Testing a trial state with one node for a sextic potential in two dimensions

(a) A particle in two dimensions has H = −∇² + V with V = r⁶ − r⁴ + 4r² (ħ²/2m = 1). E₀ < E₁ < … are its levels with angular momentum ℓ = 1. Writing ψ = re^(iθ)f(r) makes f a radial function in 4 dimensions, with ∇²f = f″ + 3f′/r and weight r³. The state f = (r − 2/3)φ with φ = e^(−3r) has as many nodes as the eigenfunction of E₁, and mean energy C. Prove or refute the claim E₁ ≤ C.
(b) As in (a), with V = 2r⁶ − r⁴ + 4r² and f = (r − 3/5)φ.

Bounds are rounded outwards (lower ones down, upper ones up), and C is rounded towards E₁. Gaps and percentages come from the rounded numbers as printed.

(a) The variational principle covers the trial state only if it is orthogonal to the exact lowest state. Here f′/φ = 3 − 3r. Averaging over the normalized φ², ⟨rⁿ⁺¹⟩/⟨rⁿ⟩ = (n + 4)/6, so ⟨r⟩ = 2/3, ⟨r²⟩ = 5/9, ⟨r³⟩ = 5/9, ⟨r⁴⟩ = 35/54, ⟨r⁵⟩ = 70/81, ⟨r⁶⟩ = 35/27, ⟨r⁷⟩ = 175/81 and ⟨r⁸⟩ = 1925/486. Then
  norm = ⟨r² − 4r/3 + 4/9⟩ = 5/9 − 8/9 + 4/9 = 1/9
  kinetic = ⟨9r² − 18r + 9⟩ = 5 − 12 + 9 = 2
  potential = ⟨r⁸ − 4r⁷/3 − 5r⁶/9 + 4r⁵/3 + 32r⁴/9 − 16r³/3 + 16r²/9⟩ = 1925/486 − 700/243 − 175/243 + 280/243 + 560/243 − 80/27 + 80/81 = 895/486
so C = (2 + 895/486)/(1/9) = 1867/54 > 34.57.

Let ξ = P exp(−∫W dr) have one node. States that vanish at ξ's node form a subspace of codimension one, on which Barta's argument works on each side, so E₁ ≥ inf U with U = Hξ/ξ = V + div W − W² + (2WP′ − ∇²P)/P and div W = W′ + 3W/r. W is chosen to cancel the pole, and primes mean d/dr. Take P = r² − 3/4 and W = r³/2 + 9r/4 + 1/(32r). Then
  2WP′ − ∇²P = 2r⁴ + 9r² − 63/8 = (2r² + 21/2)(r² − 3/4)
  V + div W − W² = 3r⁶/4 − 13r⁴/4 + 61r²/32 + 567/64 + 63/(1024r²)
  U = 3r⁶/4 − 13r⁴/4 + 125r²/32 + 1239/64 + 63/(1024r²)
  r²(U − 121/6) = 3r⁸/4 − 13r⁶/4 + 125r⁴/32 − 155r²/192 + 63/1024 = (3/4)(r⁴ − 13r²/6 + 1/4)² + r⁴/96 + r²/192 + 15/1024 ≥ 0
so E₁ ≥ 121/6 > 20.16.

A second Ritz value is always an upper bound. Take φ = e^(−5r²/3) and the orthogonal χ = (r² − 3/5)φ. Matrix elements are taken as (g, Hh) = ∫(g′h′ + Vgh). Averaging over the normalized φ², ⟨rⁿ⁺²⟩/⟨rⁿ⟩ = 3(n + 4)/20, so ⟨r²⟩ = 3/5, ⟨r⁴⟩ = 27/50, ⟨r⁶⟩ = 81/125, ⟨r⁸⟩ = 243/250 and ⟨r¹⁰⟩ = 2187/1250. Then
  (φ, Hφ) = ⟨r⁶ − r⁴ + 136r²/9⟩ = 81/125 − 27/50 + 136/15 = 6881/750
  (φ, Hχ) = ⟨r⁸ − 8r⁶/5 + 707r⁴/45 − 236r²/15⟩ = 243/250 − 648/625 + 2121/250 − 236/25 = −638/625
  (χ, Hχ) = ⟨r¹⁰ − 11r⁸/5 + 3751r⁶/225 − 2387r⁴/75 + 436r²/25⟩ = 2187/1250 − 2673/1250 + 33759/3125 − 21483/1250 + 1308/125 = 23073/6250
  ‖χ‖² = ⟨r⁴ − 6r²/5 + 9/25⟩ = 27/50 − 18/25 + 9/25 = 9/50
The Ritz values solve (E − 6881/750)(E − 7691/375) = 814088/140625, so E₀ ≤ 7421/500 − √((8501/1500)² + 814088/140625) < 8.69 and E₁ ≤ 7421/500 + √((8501/1500)² + 814088/140625) < 21.00. That is less than C, so the claim is true here.

So 20.16 ≤ E₁ ≤ 21.00, a gap of 7.1% of the spacing E₁ − E₀ (11.9). Numerically (uncertified) E₁ ≈ 20.559. On the same scale the lower bound misses it by 3.4%, and the upper by 3.7%.

(b) Here f′/φ = 14/5 − 3r. Averaging over the normalized φ², ⟨rⁿ⁺¹⟩/⟨rⁿ⟩ = (n + 4)/6, so ⟨r⟩ = 2/3, ⟨r²⟩ = 5/9, ⟨r³⟩ = 5/9, ⟨r⁴⟩ = 35/54, ⟨r⁵⟩ = 70/81, ⟨r⁶⟩ = 35/27, ⟨r⁷⟩ = 175/81 and ⟨r⁸⟩ = 1925/486. Then
  norm = ⟨r² − 6r/5 + 9/25⟩ = 5/9 − 4/5 + 9/25 = 26/225
  kinetic = ⟨9r² − 84r/5 + 196/25⟩ = 5 − 56/5 + 196/25 = 41/25
  potential = ⟨2r⁸ − 12r⁷/5 − 7r⁶/25 + 6r⁵/5 + 91r⁴/25 − 24r³/5 + 36r²/25⟩ = 1925/243 − 140/27 − 49/135 + 28/27 + 637/270 − 8/3 + 4/5 = 1897/486
so C = (41/25 + 1897/486)/(26/225) = 67351/1404 > 47.9.

The harmonic potential V₀ = 9r² has levels eₙ = 3(4n + 4). Since
  V − V₀ + 33/8 = 2r⁶ − r⁴ − 5r² + 33/8 = (r² − 1)²(2r² + 1) + 2(r² − 5/4)² ≥ 0
min–max gives E₁ ≥ 24 − 33/8 = 159/8.

Take φ = e^(−2r²) and the orthogonal χ = (r² − 1/2)φ. Averaging over the normalized φ², ⟨rⁿ⁺²⟩/⟨rⁿ⟩ = (n + 4)/8, so ⟨r²⟩ = 1/2, ⟨r⁴⟩ = 3/8, ⟨r⁶⟩ = 3/8, ⟨r⁸⟩ = 15/32 and ⟨r¹⁰⟩ = 45/64. Then
  (φ, Hφ) = ⟨2r⁶ − r⁴ + 20r²⟩ = 3/4 − 3/8 + 10 = 83/8
  (φ, Hχ) = ⟨2r⁸ − 2r⁶ + 41r⁴/2 − 18r²⟩ = 15/16 − 3/4 + 123/16 − 9 = −9/8
  (χ, Hχ) = ⟨2r¹⁰ − 3r⁸ + 43r⁶/2 − 145r⁴/4 + 17r²⟩ = 45/32 − 45/32 + 129/16 − 435/32 + 17/2 = 95/32
  ‖χ‖² = ⟨r⁴ − r² + 1/4⟩ = 3/8 − 1/2 + 1/4 = 1/8
The Ritz values solve (E − 83/8)(E − 95/4) = 81/8, so E₀ ≤ 273/16 − √((107/16)² + 81/8) < 9.7 and E₁ ≤ 273/16 + √((107/16)² + 81/8) < 24.5. That is less than C, so the claim is true here.

So 19.8 ≤ E₁ ≤ 24.5, a gap of 33% of the spacing E₁ − E₀ (14.2). Numerically (uncertified) E₁ ≈ 23.85. On the same scale the lower bound misses it by 29%, and the upper by 4.6%.